Casimir bounds for Fe₈ as a sulfide-bridged trigonal prism with both ends capped

All 8 sites are Fe³⁺ (s = 5/2). H = Σ J Sᵢ·Sⱼ over 15 bonds (model values, cm⁻¹):
J = 300 on 2–5, 3–6, 4–7
J = 200 on 1–2, 1–3, 1–4, 2–3, 2–4, 3–4, 5–6, 5–7, 5–8, 6–7, 6–8, 7–8
Bound E₀, the lowest of its 1,679,616 energies, by splitting H into solvable pieces.

Bounds are rounded outwards (lower ones down, upper ones up). Gaps, the slack and its shares come from the printed numbers.

If H is a sum of pieces, E₀ is at least the sum of their lowest eigenvalues. S(A) sums the spins on the sites A, so S(A)² = Σ s(s+1) + 2Σ Sᵢ·Sⱼ. Two such spins of sizes a and b, coupled to c (written a ⊗ b → c), have S(A)·S(B) = [c(c+1) − a(a+1) − b(b+1)]/2. Images are under the 12 symmetries generated by (3 4)(6 7), (2 3)(5 6) and (1 8)(2 5)(3 6)(4 7).

Minimizing each bond, E₀ ≥ −12×200×(5/2)×(5/2 + 1) − 3×300×(5/2)×(5/2 + 1) = −28875. That would need S₂·S(1,3,4,5) = −4×8.75 = −35, below its minimum −27.5.

A star is a site with some of its neighbours. A linear program shares the couplings among stars:
  100 S₂·S(1,3,4,5) ≥ −100×(5/2)×(10 + 1) = −2750 [6 images]
  50 S₁·S(2,3,4) ≥ −50×(5/2)×(15/2 + 1) = −1062.5; likewise S₈·S(5,6,7)
  50 S₂·S(1,5) ≥ −50×(5/2)×(5 + 1) = −750; likewise S₃·S(1,6), S₄·S(1,7), S₅·S(2,8), S₆·S(3,8) and S₇·S(4,8)
Pairs in several pieces get their full J: 100 + 2×50 = 200 on 1–2; 2×100 = 200 on 2–3; 2×100 + 2×50 = 300 on 2–5 (and pairs equivalent by symmetry). So E₀ ≥ −6×2750 − 2×1062.5 − 6×750 = −23125. No weights do better: ⟨Sᵢ·Sⱼ⟩ = −85/12 on 1–2, 1–3, 1–4, 5–8, 6–8, 7–8; −6.25 on 2–3, 2–4, 3–4, 5–6, 5–7, 6–7; −95/12 on 2–5, 3–6, 4–7 obeys all such inequalities at this energy. But it makes S(1,2,3,4)² = 35 + 2×(−3×85/12 − 3×6.25) = −45, below its minimum 0.

Adding triangles and tetrahedra:
  100 S(1,2,3,4)² ≥ 0; likewise S(5,6,7,8)²
  300 S₂·S₅ ≥ −300×(5/2)×(5/2 + 1) = −2625; likewise S₃·S₆ and S₄·S₇
Subtract the squares' s(s+1) terms, 800×8.75 = 7000. So E₀ ≥ −3×2625 − 7000 = −14875. Bicliques such as S(1,2)·S(3,4) gain nothing.

S(A)², S(B)² and S(A)·S(B) commute, so mixed pieces are solvable too, bonded or not:
  96 S₂·S(1,3,4,5) + 21 S(1,3,4,5)² is least at 5/2 ⊗ 5 → 5/2: 96×(−15) + 21×30 = −810 [6 images]
  −31 S₁·S(5,6,7) + 9 S(5,6,7)² is least at 5/2 ⊗ 7/2 → 6: −31×8.75 + 9×15.75 = −129.5 [2 images]
  −11 S₂·S(6,7,8) + 5 S(6,7,8)² is least at 5/2 ⊗ 5/2 → 5: −11×6.25 + 5×8.75 = −25 [6 images]
  −62 S(2,5)·S(3,6) + 27 S(2,5)² + 27 S(3,6)² is least at 0 ⊗ 0 → 0: −62×0 + 27×0 + 27×0 = 0 [3 images]
Pairs in several pieces get their full J: 96 + 2×42 + 2×10 = 200 on 1–2; 42 − 11 − 31 = 0 on 1–5; 2×96 + 42 + 18 + 10 − 62 = 200 on 2–3; 2×96 + 2×54 = 300 on 2–5; 2×42 − 2×11 − 62 = 0 on 2–6 (and pairs equivalent by symmetry). Subtract the squares' s(s+1) terms, 972×8.75 = 8505. So E₀ ≥ −6×810 − 2×129.5 − 6×25 − 8505 = −13774.

Any state's mean energy bounds E₀ from above. A collinear state with 3, 4, 5, 8 down frustrates 1–2, 3–4, 5–8, 6–7 and gives −3×1875 − 8×1250 + 4×1250 = −10625. In a coupled state Sᵢ acts as gᵢS(A) (projection theorem), with g = 1 at first. Joining A to B adds the energy K times the product S(A)·S(B), where K = Σ J gᵢgⱼ over the bonds between them:
  Align S(1,6) to 5: g = 1/2.
  Align S(2,7) to 5: g = 1/2.
  Align S(3,8) to 5: g = 1/2.
  Align S(4,5) to 5: g = 1/2.
  S(1,6) with S(3,8), 5 ⊗ 5 → 0: product (0 − 30 − 30)/2 = −30, K = 2×200×(1/2)×(1/2) + 300×(1/2)×(1/2) = 175, energy −5250.
  S(2,7) with S(4,5), 5 ⊗ 5 → 0: product (0 − 30 − 30)/2 = −30, K = 2×200×(1/2)×(1/2) + 2×300×(1/2)×(1/2) = 250, energy −7500.
So E₀ ≤ −5250 − 7500 = −12750, with S = 0.

method | certified E₀ | relative gap to −12996
15 bonds | ≥ −28875 | 122%
+ 74 stars | ≥ −23125 | 78%
+ 10 triangles and tetrahedra | ≥ −14875 | 14%
+ 9 bicliques | ≥ −14875 | 14%
17 pieces as above | ≥ −13774 | 6.0%
best mixed pieces found (<0.1 s) | ≥ −13770 | 6.0%
SDP, ⟨O†O⟩ ≥ 0 for O linear in the spins (6 moments, <0.1 s) | ≥ −14876 | 14%
SDP, O quadratic (59 moments, 0.1 s) | ≥ −13312 | 2.4%
collinear | ≤ −10625 | 18%
coupled | ≤ −12750 | 1.9%
matrix-product state (80 multiplets kept, S = 1, 3 s) | ≤ −12996 | 0

Uncertified ⟨Sᵢ·Sⱼ⟩, averaged over images, in the matrix-product state (coupled state in brackets): −2.72 (−2.50) on 1–2, −2.30 (−2.50) on 2–3, −7.74 (−7.50) on 2–5. The last split's slack, −12996 + 13774 = 778, divides among its pieces by how far their means in that state (from unrounded correlations) exceed their minima:
piece | mean | minimum | share with images
−62 S(2,5)·S(3,6) + 27 S(2,5)² + 27 S(3,6)² | 146 | 0 | 56%
96 S₂·S(1,3,4,5) + 21 S(1,3,4,5)² | −771.6 | −810 | 30%
−31 S₁·S(5,6,7) + 9 S(5,6,7)² | −102 | −129.5 | 7%
−11 S₂·S(6,7,8) + 5 S(6,7,8)² | −15.9 | −25 | 7%